Density-matrix conditions for a C₉H₉ radical with one pentagon in the Hubbard model

The molecule is C₉H₉, with the SMILES [CH2]C1=CC(C=C)=CC1=C. Its nine carbons, numbered in that order, have one π orbital each, and the nine bonds are 1–2–3–4–5–6, 7–8–9, 2–8 and 4–7. The Hamiltonian is H = −t Σ hᵢⱼ + U Σ nᵢ↑nᵢ↓, where hᵢⱼ = Σσ (c†ᵢσ cⱼσ + h.c.) hops along a bond. Here t = 1 and U = 1.5, so energies are in units of t.

We bound E₀, the lowest energy of this finite lattice model with nine π electrons and any spin, by minimizing ⟨H⟩ under conditions that every two-electron density matrix obeys. The dual solutions are verified in interval arithmetic.

Bounds are rounded outwards (lower ones down, upper ones up, after a tiny safety margin that can shift even round values). Gaps, gains and their percentages come from the printed numbers.

The Hückel levels are −2.297, −1.493, −1, −0.640, 0, 0.463, 1, 1.967 and 2, so nine free electrons leave an open shell, with one in the orbital at 0. The best determinant found gives E₀ ≤ −7.6152 and a Lanczos vector of spin 1/2 over 15,876 determinants gives E₀ ≤ −7.9856, a correlation energy of 0.3704.

Averaged over spin rotations and the symmetry (1↔9, 2↔8, 3↔7), the one- and two-electron density matrices have 918 distinct entries, which fix ⟨H⟩ and are tied by ⟨Σnᵢ⟩ = 9 and ⟨c†c(Σnᵢ − 9)⟩ = 0. Condition D asks for ⟨A†A⟩ ≥ 0 for every combination A of products cc, which gives blocks of 45 singlet and 36 triplet pairs. Alone, it lets all 36 electron pairs take the ground state of two electrons with the one-body terms divided by 8. That energy is at least −0.5167 for a singlet and −0.4738 for a triplet, so E₀ ≥ 36×(−0.5167) = −18.6012. This puts 7.86 electrons in one orbital.

Q does the same for c†c†, and G for c†c less a constant, with 81 charge and 81 spin operators. T1 and T2 ask for ⟨A†A + AA†⟩ ≥ 0 with A made of ccc or of c†cc, in which three-electron terms cancel. Here their terms lie on at most two atoms or on one of the 12 connected triples. Symmetry splits the blocks further.

conditions | largest block | seconds | E₀ ≥ | gap/correlation energy
DQ | 27 | 1.5 | −8.839 | 230%
DG | 45 | 3.3 | −8.128 | 38%
DQG | 45 | 4.2 | −8.1011 | 31%
DQG + T1 | 52 | 5.0 | −8.0756 | 24%
DQG + T2 terms within a bond | 45 | 4.1 | −8.1011 | 31%
DQG + T2 terms on any two atoms | 123 | 6.1 | −8.0634 | 21%
DQG + T1 + T2 | 162 | 12 | −8.0385 | 14%
DQG at Sᶻ = ½, without the spin average | 89 | 46 | −8.0574 | 19%

The optima found violate the missing conditions by these lowest eigenvalues, for A with a unit vector of coefficients over distinct products of spin orbitals.

optimum | Q (singlet, triplet) | G (charge, spin) | T1 (spin ½, 3/2) | T2 (spin ½, 3/2)
D | −3.3, −3.3 | −7.6, −28 | −2.9, −2.5 | −17, −16
DQ | imposed | −0.21, −0.22 | −0.056, −0.028 | −0.29, −0.22
DG | −0.041, −0.0063 | imposed | −0.022, −0.0041 | −0.028, −0.0088
DQG | imposed | imposed | −0.0055, −0.0015 | −0.011, −0.0079
DQG + T1 | imposed | imposed | imposed | −0.0079, −0.0066

A most violated T2 operator at the DQG optimum has 9%, 87% and 4% of its weight on one, two and three atoms. Of the 0.0626 that T1 and T2 gain together, T1 alone brings 41% and T2 within bonds 0%. Taking one block out of DQG lowers its unrounded bound by 0.129 for G's spin block, 0.034 for G's charge block, 0.025 for D's singlets, 0.023 for Q's singlets and 0.001 for D's triplets, and by under 0.001 for Q's triplets. Some of the uncertified optimal moments compare with the symmetry-averaged trial state's as follows.

moment | DQ | DQG | all five | trial state
⟨n₁⟩ | 0.958 | 0.948 | 0.951 | 0.949
⟨n₂⟩ | 1.004 | 1.006 | 1.008 | 1.006
⟨n₃⟩ | 1.029 | 1.037 | 1.033 | 1.036
⟨n₄⟩ | 1.015 | 1.017 | 1.017 | 1.017
⟨n₅⟩ | 0.999 | 0.997 | 0.998 | 0.998
⟨n₁↑n₁↓⟩ | 0.076 | 0.121 | 0.128 | 0.134
⟨n₂↑n₂↓⟩ | 0.113 | 0.191 | 0.202 | 0.205
⟨n₃↑n₃↓⟩ | 0.110 | 0.174 | 0.183 | 0.196
⟨n₄↑n₄↓⟩ | 0.123 | 0.194 | 0.208 | 0.215
⟨n₅↑n₅↓⟩ | 0.099 | 0.179 | 0.182 | 0.183
⟨h₁₂⟩ | 1.468 | 1.432 | 1.440 | 1.463
⟨h₂₃⟩ | 0.959 | 1.009 | 1.006 | 1.002
⟨h₂₈⟩ | 0.620 | 0.692 | 0.697 | 0.674
⟨h₃₄⟩ | 1.145 | 1.135 | 1.151 | 1.161
⟨h₄₅⟩ | 0.734 | 0.832 | 0.822 | 0.803
⟨S₁·S₂⟩ | −0.605 | −0.309 | −0.305 | −0.305
⟨S₂·S₃⟩ | −0.294 | −0.159 | −0.147 | −0.138
⟨S₂·S₈⟩ | −0.109 | −0.071 | −0.061 | −0.052
⟨S₃·S₄⟩ | −0.394 | −0.196 | −0.194 | −0.187
natural occupation 4 | 1.943 | 1.901 | 1.905 | 1.916
natural occupation 5 | 1.000 | 0.995 | 0.986 | 0.997
natural occupation 6 | 0.057 | 0.107 | 0.118 | 0.093

As U varies, the first three rungs give these lower bounds.

U | best determinant | trial spin | E₀ ≤ | DQ | DG | DQG | last gap/correlation energy
−4 | −20.995 | 1/2 | −22.197 | −144.001 | −23.475 | −23.405 | 100%
1 | −8.681 | 1/2 | −8.850 | −9.347 | −8.922 | −8.908 | 34%
2 | −6.605 | 1/2 | −7.213 | −8.413 | −7.435 | −7.396 | 30%
4 | −3.857 | 1/2 | −4.946 | −7.172 | −5.436 | −5.363 | 38%
8 | −1.983 | 1/2 | −2.829 | −5.709 | −3.418 | −3.352 | 62%
16 | −0.998 | 1/2 | −1.473 | −4.183 | −1.916 | −1.881 | 86%